Charge transfer with four strictly correlated electrons on 6 sites of a body-centred cubic lattice

A finite lattice model has four electrons, at most two per site. With coordinates in units of 1/√3, the sites are A (1,1,0), B (2,0,1), C (0,2,1), D (2,2,1), E (1,1,2), F (0,2,3). The softened Coulomb pair energy 120/(r + 2) is rounded to w = 40, 38, 33, 31, 30 at squared distances r² = 1, 4/3, 8/3, 11/3, 4. A pair on one site has w = 60. For 0 ≤ x ≤ 1 the mean occupations are ρ = A 0.3, B 0.3, C 0.5, D 0.3 + x, E 0.6, F 2 − x. A plan is a mixture of configurations (lists of occupied sites) with these means, and V(x) is the least mean repulsion of any plan.

The pair energies are
   A  B  C  D  E  F
A 60 40 40 40 38 31
B    60 33 38 40 30
C       60 38 40 38
D          60 40 33
E             60 40
F                60

Lower bounds. For a potential u on the sites, let c be the least of repulsion minus summed u over the 90 configurations. Averaging over a plan gives V(x) ≥ c + Σ u_i ρ_i(x), a line of slope u_D − u_F. Each u below is optimal at the stated x, and a configuration that attains c is in brackets.
1. At x = 0, u = (5, 0, 21, 11, 27, 38) has c = 240 − 108 = 132 (AEFF) and Σuρ = 107.5 − 27x, so V ≥ 239.5 − 27x.
2. At x = 1, u = (6, 0, 13, 30, 19, 25) has c = 222 − 80 = 142 (ADEF) and Σuρ = 78.7 + 5x, so V ≥ 220.7 + 5x.
3. Lines 1 and 2 cross at x ≈ 0.59, where u = (4, 0, 11, 8, 20, 26) has c = 222 − 58 = 164 (ADEF) and Σuρ = 73.1 − 18x, so V ≥ 237.1 − 18x.
4. Lines 1 and 3 cross at x ≈ 0.27, where u = (4, 0, 15, 10, 22, 32) has c = 228 − 78 = 150 (ADFF) and Σuρ = 88.9 − 22x, so V ≥ 238.9 − 22x.
5. Lines 2 and 3 cross at x ≈ 0.71, where u = (4, 0, 11, 28, 19, 25) has c = 222 − 76 = 146 (ADEF) and Σuρ = 76.5 + 3x, so V ≥ 222.5 + 3x.
6. Lines 1 and 4 cross at x = 0.12, where u = (5, 0, 17, 11, 23, 34) has c = 228 − 84 = 144 (ADFF) and Σuρ = 95.1 − 23x, so V ≥ 239.1 − 23x.
7. Lines 3 and 4 cross at x = 0.45, where u = (4, 0, 13, 8, 20, 28) has c = 228 − 68 = 160 (ADFF) and Σuρ = 78.1 − 20x, so V ≥ 238.1 − 20x.
8. Lines 3 and 5 cross at x ≈ 0.70, where u = (4, 0, 11, 8, 19, 25) has c = 222 − 56 = 166 (ADEF) and Σuρ = 70.5 − 17x, so V ≥ 236.5 − 17x.

Upper bounds. At both ends, and wherever the highest line changes, a plan attains it:
x = 0: 0.3 AEFF + 0.3 BCFF + 0.2 DEFF + 0.1 CDFF + 0.1 CEFF costs 0.3·240 + 0.3·229 + 0.2·246 + 0.1·240 + 0.1·256 = 239.5.
Lines 1 and 6, x = 0.4/4 = 0.1: 0.3 AEFF + 0.3 BCFF + 0.2 DEFF + 0.1 CDEF + 0.1 CDFF costs 0.3·240 + 0.3·229 + 0.2·246 + 0.1·229 + 0.1·240 = 236.8.
Lines 6 and 4, x = 0.2: 0.3 BCFF + 0.2 AEFF + 0.2 CDEF + 0.2 DEFF + 0.1 ADFF costs 0.3·229 + 0.2·240 + 0.2·229 + 0.2·246 + 0.1·228 = 234.5.
Lines 4 and 7, x = 0.8/2 = 0.4: 0.4 CDEF + 0.2 AEFF + 0.2 BDFF + 0.1 ADFF + 0.1 BCFF costs 0.4·229 + 0.2·240 + 0.2·224 + 0.1·228 + 0.1·229 = 230.1.
Lines 7 and 3, x = 1/2 = 0.5: 0.4 CDEF + 0.2 ADFF + 0.2 BDFF + 0.1 AEFF + 0.1 BCEF costs 0.4·229 + 0.2·228 + 0.2·224 + 0.1·240 + 0.1·221 = 228.1.
Lines 3 and 8, x = 0.6: 0.4 CDEF + 0.2 ADFF + 0.2 BDFF + 0.1 ADEF + 0.1 BCEF costs 0.4·229 + 0.2·228 + 0.2·224 + 0.1·222 + 0.1·221 = 226.3.
Lines 8 and 5, x = 14/20 = 0.7: 0.4 CDEF + 0.2 ADEF + 0.2 BDFF + 0.1 ADFF + 0.1 BCDF costs 0.4·229 + 0.2·222 + 0.2·224 + 0.1·228 + 0.1·210 = 224.6.
Lines 5 and 2, x = 1.8/2 = 0.9: 0.3 ADEF + 0.3 BCDF + 0.2 CDEF + 0.1 DDEF + 0.1 DDFF costs 0.3·222 + 0.3·210 + 0.2·229 + 0.1·246 + 0.1·252 = 225.2.
x = 1: 0.3 ADEF + 0.3 BCDF + 0.2 DDEF + 0.1 CDDF + 0.1 CDEF costs 0.3·222 + 0.3·210 + 0.2·246 + 0.1·240 + 0.1·229 = 225.7.
Mixing neighbouring plans attains it in between, so V is exact throughout. Its greatest sag below its end-to-end chord is 5.24, and relative to that the largest gap was 55% with 2 lines, 14% with 3, 7.1% with 4, 1.9% with 5 or 6 and 1.8% with 7.

At a kink two potentials are optimal, so their difference stops a combination of counts n from fluctuating:
x | slope | in every optimal plan
0.1 | −27 → −23 | n(ABD) = 1
0.2 | −23 → −22 | n(B) − n(CF) = −2
0.4 | −22 → −20 | n(AB) − n(F) = −1
0.5 | −20 → −18 | n(CF) = 2
0.6 | −18 → −17 | n(EF) = 2
0.7 | −17 → 3 | n(D) = 1
0.9 | 3 → 5 | n(ACD) = 2
For any bias b between −17 and 3, V(x) − bx is least at x = 0.7.